Zero-point energy of ³¹P³²S⁻ from local energies

The ³Σ⁻ state of ³¹P³²S⁻, not rotating and with electron spin ignored, is modelled in cm⁻¹ on the whole line by

H = −2.743 d²/dx² + V, V = 32770y² + 400y³ + 2100y⁴, y = 1 − e⁻ˣ < 1.

Here x = 1.6(r − 2.017) for a bond length r in Å, and the reduced mass 15.733 u gives the kinetic coefficient K = 2.743. V was fitted to CCSD(T)/def2-TZVPPD energies from 1.80 to 2.35 Å (rms error 1 cm⁻¹ about its unrounded minimum) and made to keep a single well outside that range; the rounded numbers define H.

Enclose the lowest eigenvalue E₀, and test the spectroscopic formulas for ³¹P³²S⁻ against it. All claims are about this model, not about experiment.

Bounds, including any figure marked "at least", are rounded outwards (lower ones down, upper ones up). Slacks and percentages come from the printed numbers.

Expanding, V = 32770(x² − 0.9878x³ + 0.6291x⁴ + …). Perturbation theory then gives levels Y₀₀ + ωₑ(v + ½) − ωₑxₑ(v + ½)², with ωₑ = 2√(2.743·32770) = 599.626917, ωₑxₑ = 2.429874 and Dunham's constant Y₀₀ = 0.061643.

A Morse curve D(y − η)² has levels (2v + 1)√(KD)(1 − η) − K(v + ½)². With D = 32772 and η = −3.1×10⁻⁵, V minus that curve is about −3.149×10⁻⁵ − 2.032y − 2y² + 400y³ + 2100y⁴, which is at least −0.054 (lowest at y = 0.038). So

E₀ ≥ √(2.743·32772)·1.000031 − 2.743/4 − 0.054 ≥ 299.09.

For A = d/dx + W(y), H = K A†A + U with U = V − KW² + K(1 − y)dW/dy, so E₀ ≥ min U. A linear W repeats the Morse comparison. A term wy² in W would cancel the 400y³ at w ≈ 0.667, and keeps U bounded below for |w| < √(2100/2.743) = 27.7. Take

W = −0.4939 + 109.33y + 0.67y²,
U ≈ 299.2231 + 0.01694y − 19.07y² − 1.856y³ + 2099y⁴.

U has minima 299.1792 at y = −0.067 and 299.1803 at y = 0.068, so E₀ ≥ 299.179. That removes 50% of the Morse bound's slack. It is still 0.088 under the best upper bound below, 299.2671241. In an uncertified grid solution the discarded K⟨A†A⟩ accounts for 7.2×10⁻⁵ cm⁻¹, and the rest is the mean of U above the bound.

From above, take φ = exp(−108.91x − 109.4e⁻ˣ). Integrating by parts, 218.8⟨yⁿ⁺¹⟩ = (0.98 − n)⟨yⁿ⟩ + n⟨yⁿ⁻¹⟩, so ⟨y⟩ = 0.004479, ⟨y²⟩ = 0.004569974499, ⟨y³⟩ = 1.9637×10⁻⁵ and ⟨y⁴⟩ = 6.247832×10⁻⁵. The kinetic energy is 2.743·108.91/2, and

E₀ ≤ ⟨H⟩ ≈ 149.3700650 + 149.7580643 + 0.0078548 + 0.1312045, at most 299.267189.

The local energy Hφ/φ ≈ 299.426 − 6.002y − 59.21y² + 400y³ + 2100y⁴ has variance σ² = 0.11147. Also V ≥ 32800y² − 2, which puts E₁ above 891.6. Temple's inequality, E₀ ≥ ⟨H⟩ − σ²/(E₁ − ⟨H⟩), then lowers ⟨H⟩ by 0.11147/(891.6 − 299.267189) ≈ 0.0001882, to E₀ ≥ 299.267000.

Now multiply φ by a polynomial F(y). Any positive ψ gives Barta's bound E₀ ≥ min Hψ/ψ, which is the factorization with W = −ψ′/ψ; a linear program chooses F for it. Temple's bound uses the F of lowest energy (Ritz's). Each slack is the distance below 299.2671241, relative to the anharmonic shift |E₀ − ωₑ/2| = 0.546.

degree ≤ | Barta | slack | Temple | slack | Ritz (upper) | time
0 | 298.41 | 157% | 299.267000 | 0.023% | 299.267189 | 200 ms
2 | 299.11 | 29% | 299.26700 | 0.023% | 299.267181 | 400 ms
4 | 299.16 | 20% | 299.2671221 | 0.00037% | 299.2671245 | 500 ms
6 | 299.2638 | 0.61% | 299.2671240 | 1.8×10⁻⁵% | 299.2671241 | 800 ms
8 | 299.267030 | 0.017% | 299.2671240 | 1.8×10⁻⁵% | 299.2671241 | 2.3 s

Barta's certificate for degree ≤ 6 is F = 1 + 0.00421y + 0.02951y² − 0.1925y³ − 1.025y⁴ − 0.7y⁵ + 0.89y⁶. Its local energy dips to 299.26390 at y = −0.134, 299.26383 at y = −0.011 and 299.26387 at y = 0.100, while φ has an rms width of 0.067 in y. Sturm's theorem shows that neither F nor (H − 299.2638)(Fφ)/φ has a root with y ≤ 1.

Barta's bound passes Temple's for φ alone at degree 8. For ³¹P³²S⁻ the best enclosure is 299.2671240 ≤ E₀ ≤ 299.2671241 cm⁻¹. Hence ωₑ/2 = 299.813 is too high by at least 0.54, ωₑ/2 − ωₑxₑ/4 = 299.2060 is too low by at least 0.061 and ωₑ/2 − ωₑxₑ/4 + Y₀₀ = 299.267633 is too high by at least 0.00050.

Gaps and ratios use the printed bounds unless stated. Intermediate decimals and uncertified values are each rounded from full precision. The final lower bound is the table's at degree 6, and the worked certificates are lower rungs.